Bound states of a waveguide junction with three leads

↑ · · A → ·
B C D E · ·
F G H I J K
↓ · · L · ·

The lettered columns are 3, 2, 3, 2, 2 and 3 wide, and the rows, from the top, 2, 3, 3 and 3 high. Each arrow continues its row or column to infinity. With hard walls, bound the eigenvalues λₙ of −∇² below the continuum.

Bounds are rounded outwards (lower ones down, upper ones up). Gaps and binding energies come from the printed numbers.

The leads are 2 and 3 wide, so the continuum's edge is π²/9 = 1.096623. Hersch's method gives each shared border its own number p, and adds p∫ψ² over that border to the energy on one side and −p∫ψ² on the other, which changes nothing in total. Each piece then separates into intervals with these Robin coefficients at their ends (∞ at walls), and λ₁ is at least the lowest piece's level. The table gives each interval's two coefficients and its ground state, with rounded constants and coordinates measured within the piece, and adds up the exact levels, each rounded down.

piece | x ends: ground state | y ends: ground state | level ≥
A | (∞, 1.46): sin(1.22x) | (−1.1, ∞): sinh(1.07(2−y)) | 1.493 − 1.145 = 0.348
B | (∞, −0.12): sin(0.434x) | (0, 0.87): cos(0.385y) | 0.188 + 0.148 = 0.336
C | (0.12, 0.02): cos(0.257x − 0.44) | (0, ∞): cos(πy/6) | 0.066 + 0.274 = 0.340
D | (−0.02, 0.3): cos(0.260x + 0.077) | (−0.01, ∞): sin(0.517(3−y)) | 0.067 + 0.267 = 0.334
E | (−0.3, ∞): sin(0.526(2−x)) | (−0.17, 1.1): sin(0.250(3−y) + 0.22) | 0.277 + 0.062 = 0.339
F | (∞, −0.12): sin(0.434x) | (0.87, 0): cos(0.385(3−y)) | 0.188 + 0.148 = 0.336
G | (0.12, 0.02): cos(0.257x − 0.44) | (∞, 0): sin(πy/6) | 0.066 + 0.274 = 0.340
H | (−0.02, 0.24): cos(0.236x + 0.084) | (∞, 0.01): sin(0.530y) | 0.055 + 0.280 = 0.335
I | (−0.24, 0.87): sin(0.273(2−x) + 0.30) | (1.46, 0.17): sin(0.516y + 0.34) | 0.074 + 0.266 = 0.340
J | (−0.87, 0.88): sinh(0.870(2−x) + 2.6) | (∞, ∞): sin(πy/3) | −0.757 + 1.096 = 0.339
K | (−0.88, ∞): sinh(0.871(3−x)) | (∞, ∞): sin(πy/3) | −0.758 + 1.096 = 0.338
L | (∞, ∞): sin(πx/2) | (∞, −1.46): sinh(1.46y) | 2.467 − 2.131 = 0.336

The leads at B and F, with p = −0.87, have π²/9 − 0.87² ≥ 0.339 and the lead at A, with p = −1.46, has π²/4 − 1.46² ≥ 0.335. So λ₁ ≥ 0.334.

Cutting off a lead 1.5 widths down with a Robin wall of coefficient κ leaves a tail that costs at least its threshold minus κ². So λₙ is at least the smaller of that and the cut region's n-th level, which finite elements bound by Lehmann–Goerisch. The same functions, with tails that decay at the rate κ, give upper bounds. Binding is the edge minus the upper bound.

n | widest lead's κ | lower | upper | binding/edge | gap/binding
1 | 0.8632 | 0.351222 | 0.351224 | 68.0% | 0.00027%
2 | 0.7086 | 0.594374 | 0.594379 | 45.8% | 0.0010%
3 | 0.355 | 0.970492 | 0.970511 | 11.5% | 0.015%
4 | 0.2745 | 1.02119 | 1.02122 | 6.88% | 0.040%

Neumann cuts at the arrows' tails (Robin ones in narrower leads) leave level 5 at or above 1.184, so exactly four levels lie below the edge. The maps give the trial probabilities in percent (uncertified), with the sign of ψ, or ± where both signs matter.

n = 1, with under 1% in the leads:
 ·  ·  · <1  ·  ·
 9 16 21  3  ·  ·
 9 17 21  4 <1 <1
 ·  ·  · <1  ·  ·

n = 2, with 1% in the leads:
  ·   ·   ·  <1   ·   ·
+17  +6 −14  −8   ·   ·
+17  +6 −16 −14  −1  <1
  ·   ·   ·  <1   ·   ·

n = 3, with 5% in the leads:
  ·   ·   ·  <1   ·   ·
 +7  −7 −13  +2   ·   ·
+15  ±3  ±8 +27 +10  +2
  ·   ·   ·  +1   ·   ·

n = 4, with 28% in the leads:
  ·   ·   ·  <1   ·   ·
+29  +7  +2  +1   ·   ·
−16 −11  −5  +1  <1  <1
  ·   ·   ·  <1   ·   ·